Anisotropic Rabi model with a Kerr term: lowest level of a sector

A doublet (σz = ±1, σ₊ = σ₋† = |↑⟩⟨↓|) couples to an untruncated oscillator a. In units of a's quantum,
H = a†a + 1.5σz + 0.25a†²a² + 0.4(aσ₊ + a†σ₋) + 0.6(a†σ₊ + aσ₋).
Enclose the lowest energy E among the states that H connects to |0,↑⟩ (no quanta).

Bounds are rounded outwards (lower ones down, upper ones up). Gaps, misses and percentage errors come from the printed numbers.

aσ₋ annihilates |0,↑⟩, and a†σ₋ and a†σ₊ alternately generate |0,↑⟩, |1,↓⟩, |2,↑⟩, |3,↓⟩, |4,↑⟩, …. In this chain d(n) = ⟨n|H|n⟩ and β(n) = ⟨n−1|H|n⟩², counting sites from 0.
|2j,↑⟩: d(2j) = 2j + 1.5 + 0.25(2j)(2j−1) = j² + 1.5j + 1.5, β(2j) = 0.36(2j).
|2j+1,↓⟩: d(2j+1) = (2j+1) − 1.5 + 0.25(2j+1)(2j) = j² + 2.5j − 0.5, β(2j+1) = 0.16(2j+1).
Thus d = 1.5, −0.5, 4, 3, 8.5, 8.5, 15, 16, … and β = 0, 0.16, 0.72, 0.48, 1.44, 0.8, 2.16, 1.12, ….

For any weight q > 0, a link can lower the energy by at most qψ(n)² + (β/q)ψ(n−1)², by a completed square. So H ≥ diag R, with R(n) = d(n) − q(n) − β(n+1)/q(n+1) and q(0) = 0. The weights q(2j) = 1.6(2j) and q(2j+1) = 0.1(2j+1) give
R(2j) = j² + 1.5j + 1.5 − 1.6(2j) − 1.6 = j² − 1.7j − 0.1,
R(2j+1) = j² + 2.5j − 0.5 − 0.1(2j+1) − 0.225 = j² + 2.3j − 0.825.
So R = −0.1, −0.825, −0.8, 2.475, 0.5, … and E ≥ R(1) = −0.825.

Now keep sites 0 to 3 exact. For the tail, q(2j) = 2(2j) and q(2j+1) = 2j+1 give
R(2j) = j² + 1.5j + 1.5 − 2(2j) − 0.16 = j² − 2.5j + 1.34,
R(2j+1) = j² + 2.5j − 0.5 − (2j+1) − 0.18 = j² + 0.5j − 1.68.
Beyond site 3, R(n) ≥ R(4) = 0.34 ≥ x = −0.7286, so there the pivots of H − x, eliminated inwards by p(n) = d(n) − x − β(n+1)/p(n+1), are at least q(n). From q(4) = 8, rounding down:
p(3): 3.7286 − 1.44/8 → 3.5486
p(2): 4.7286 − 0.48/3.5486 → 4.5933
p(1): 0.2286 − 0.72/4.5933 → 0.0718
p(0): 2.2286 − 0.16/0.0718 → 0.0001
All are positive, so E ≥ −0.7286. The state ψ = (18, −100, 18, −3) has Σψ² = 10657 and Σdψ² = 486 − 5000 + 1296 + 27 = −3191, and the links subtract 2(1800√0.16 + 1800√0.72 + 54√0.48) ≥ 4569.5, so ⟨H⟩ ≤ (−3191 − 4569.5)/10657 ≤ −0.7282.

The coupling lowers the level by S = d(1) − E ≈ 0.229. Each row is a separate certificate, whose pivots keep more digits than the worked ones.
last site kept | lower (pivots) | upper (chain cut there) | gap/S | time
1 | −0.76 | −0.57 | 0.83 | 4 ms
2 | −0.7294 | −0.7243 | 0.022 | 3 ms
3 | −0.72855 | −0.72833 | 9.6e-4 | 3 ms
4 | −0.7285208 | −0.7285174 | 1.5e-5 | 3 ms
5 | −0.728519237 | −0.728519200 | 1.6e-7 | 3 ms

The bound −0.825 misses by 42% of S, of which 28% is ⟨R⟩ − R(1) and 72% the dropped squares. Uncertified, ⟨a†a⟩ ≈ 1.00 and ⟨σz⟩ ≈ −0.876.

Second-order perturbation theory about site 1 gives −0.5 − 0.16/2 − 0.72/4.5 ≈ −0.740, which is too low by 5.0% of S. Without the even links (rotating-wave approximation) the lowest level is in the pair |0,↑⟩, |1,↓⟩, at 0.5 − √(1² + 0.16) ≈ −0.5770, which is too high by 66% of S.

With the couplings scaled by λ, new round weights, and the miss and S taken from each row's upper bound:
λ | bound from the least R | E | its miss/S
0.25 | −0.52300 | [−0.51495, −0.51494] | 54%
0.5 | −0.5883 | [−0.5593, −0.5592] | 49%
1.5 | −1.200 | [−0.990, −0.989] | 43%
2 | −1.620 | [−1.326, −1.325] | 36%
3 | −2.720 | [−2.174, −2.173] | 33%